Handy–Bessis bounds for the potential 0.1/r⁸ − 5r² + r⁴ (three dimensions, ℓ = 2)

A particle in three dimensions has H = p² + V(r), with V = 0.1/r⁸ − 5r² + r⁴ and ħ = 2m = 1. Its angular momentum is ℓ = 2. Bound the lowest level of this sector, E₀.

Bounds, including derived ones, are rounded outwards (lower ones down, upper ones up). Widths come from the printed numbers.

The reduced radial function u obeys −u″ + Uu = Eu, with U = 0.1r⁻⁸ + 6r⁻² − 5r² + r⁴, and vanishes at the origin faster than any power. The lowest state has no node, so μₜ = ∫rᵗu dr are the moments of a positive measure. For a test function h, (H − E)h = R with
  R = −h″ + (r⁴ − 5r² + 6r⁻² + 0.1r⁻⁸ − E)h.
At E = E₀, ∫Ru dr = 0. Taking h = rᵗ for any integer t gives
  μₜ₊₄ − 5μₜ₊₂ − Eμₜ − (t + 2)(t − 3)μₜ₋₂ + 0.1μₜ₋₈ = 0
With μ₀ = 1, in terms of E, μ₁, μ₋₁, μ₂, μ₋₂, μ₃, μ₋₃, μ₄ and μ₅,
  μ₋₈ = 10E + 50μ₂ − 60μ₋₂ − 10μ₄
  μ₋₉ = 50μ₁ + 10Eμ₋₁ − 10μ₃ − 40μ₋₃
  μ₋₇ = 10Eμ₁ − 60μ₋₁ + 50μ₃ − 10μ₅
  μ₋₁₀ = 50 − 10μ₂ + 10Eμ₋₂

Their Hankel matrix must be positive, also when weighted by r. Where that fails, some h has R > 0, which the integral above forbids at E₀. At E = −2.5,
  h = r³ − 7r² + 16r − 13.2 + 4.4r⁻¹
  h″ = 6r − 14 + 8.8r⁻³
  R = r⁷ − 7r⁶ + 11r⁵ + 21.8r⁴ − 73.1r³ + 48.5r² + 18r − 61 + 107r⁻¹ − 79.2r⁻² + 17.6r⁻³ + 0.1r⁻⁵ − 0.7r⁻⁶ + 1.6r⁻⁷ − 1.32r⁻⁸ + 0.44r⁻⁹
R is positive for r > 0, with minimum 0.037 at r ≈ 1.75. As h > 0 too, the local energy E + R/h exceeds E, and E₀ > −2.5 (Barta).
At E = −1.5,
  h = r⁴ − 7r³ + 17r² − 17.7r + 10 − 3r⁻¹ + 0.4r⁻²
  h″ = 12r² − 42r + 34 − 6r⁻³ + 2.4r⁻⁴
  R = r⁸ − 7r⁷ + 12r⁶ + 17.3r⁵ − 73.5r⁴ + 75r³ − 30.1r² − 11.55r + 81 − 110.7r⁻¹ + 60.6r⁻² − 12r⁻³ + 0.1r⁻⁴ − 0.7r⁻⁵ + 1.7r⁻⁶ − 1.77r⁻⁷ + r⁻⁸ − 0.3r⁻⁹ + 0.04r⁻¹⁰
R is positive for r > 0, with minimum 0.19 at r ≈ 1.69. Also h > 0, so E₀ > −1.5.
At E = 1,
  h = r⁵ − 11r⁴ + 48r³ − 106.5r² + 130.8r − 93.82 + 39.1r⁻¹ − 8.7r⁻² + 0.8r⁻³
  h″ = 20r³ − 132r² + 288r − 213 + 78.2r⁻³ − 52.2r⁻⁴ + 9.6r⁻⁵
  R = r⁹ − 11r⁸ + 43r⁷ − 51.5r⁶ − 110.2r⁵ + 449.68r⁴ − 676.9r³ + 632.9r² − 325.5r − 288.68 + 741.7r⁻¹ − 554.22r⁻² + 155.7r⁻³ − 1.1r⁻⁴ − 10.65r⁻⁶ + 13.08r⁻⁷ − 9.382r⁻⁸ + 3.91r⁻⁹ − 0.87r⁻¹⁰ + 0.08r⁻¹¹
R is positive for r > 0, with minimum 0.019 at r ≈ 1.29. Here h changes sign at r ≈ 0.671 and 2.75. Kept only where h < 0, so that hR < 0, the test function is a trial state of energy below E, so E₀ < 1.
The table has the best bounds found as more moments are used, each with an exactly checked h. Diagonalization guides the search for E. The interval's width is relative to the first excitation energy in this sector, E₁ − E₀ ≈ 8.30.

moments | matrix size | E₀ | width | seconds
r⁻⁷ to r⁵ | 7 | ≥ −4.1 | — | 0.04
r⁻⁸ to r⁶ | 8 | ≥ −4.1 | — | 0.07
r⁻⁹ to r⁷ | 9 | ≥ −2.4 | — | 0.07
r⁻¹¹ to r⁹ | 11 | [−1.1, 0.6] | 0.20 | 0.1
r⁻¹³ to r¹¹ | 13 | [−0.19, 0.26] | 0.054 | 0.1
r⁻¹⁵ to r¹³ | 15 | [−0.141, −0.067] | 0.0089 | 0.2
r⁻¹⁷ to r¹⁵ | 17 | [−0.097, −0.084] | 0.0016 | 0.3
r⁻²¹ to r¹⁹ | 21 | [−0.09100, −0.09071] | 3.5×10⁻⁵ | 0.7

With moments from r⁻¹³ to r¹¹: without the matrix weighted by r, only E₀ ≥ −1.6 is found.

E₀ is concave in the coefficient of r⁴ in V, with slope ⟨r⁴⟩. The same method gives E₀ ≥ −0.38315 at 0.97 and E₀ ≥ 0.18948 at 1.03. The chords to E₀ ≤ −0.09071 at 1 put ⟨r⁴⟩ in [9.33, 9.75], and diagonalization gives 9.54.

Let E* be the lowest level for ℓ = 3. With test functions h,
  R = −h″ + (r⁴ − 5r² + 12r⁻² + 0.1r⁻⁸ − E)h
  μₜ₊₄ − 5μₜ₊₂ − Eμₜ − (t + 3)(t − 4)μₜ₋₂ + 0.1μₜ₋₈ = 0
  μ₋₈ = 10E + 50μ₂ − 120μ₋₂ − 10μ₄
  μ₋₉ = 50μ₁ + 10Eμ₋₁ − 10μ₃ − 100μ₋₃
  μ₋₇ = 10Eμ₁ − 120μ₋₁ + 50μ₃ − 10μ₅
At E = −0.3,
  h = r³ − 7r² + 16r − 13.14 + 4r⁻¹
  h″ = 6r − 14 + 8r⁻³
  R = r⁷ − 7r⁶ + 11r⁵ + 21.86r⁴ − 75.7r³ + 63.6r² − 9.2r − 73.942 + 193.2r⁻¹ − 157.68r⁻² + 40r⁻³ + 0.1r⁻⁵ − 0.7r⁻⁶ + 1.6r⁻⁷ − 1.314r⁻⁸ + 0.4r⁻⁹
R is positive for r > 0, with minimum 0.048 at r ≈ 1.84. Also h > 0, so E* > −0.3.
At E = 14,
  h = r⁴ − 13r³ + 62r² − 130r + 118.4 − 47r⁻¹ + 7r⁻²
  h″ = 12r² − 78r + 124 − 94r⁻³ + 42r⁻⁴
  R = r⁸ − 13r⁷ + 57r⁶ − 65r⁵ − 205.6r⁴ + 785r³ − 1453r² + 1977r − 1072.6 − 902r⁻¹ + 1322.8r⁻² − 470r⁻³ + 42.1r⁻⁴ − 1.3r⁻⁵ + 6.2r⁻⁶ − 13r⁻⁷ + 11.84r⁻⁸ − 4.7r⁻⁹ + 0.7r⁻¹⁰
R is positive for r > 0, with minimum 2.2 at r ≈ 2.61. Here h changes sign at r ≈ 0.803 and 2.66, so E* < 14.
Moments from r⁻²¹ to r¹⁹ put E* in [2.29674, 2.29715], and E* − E₀ in [2.38745, 2.38815].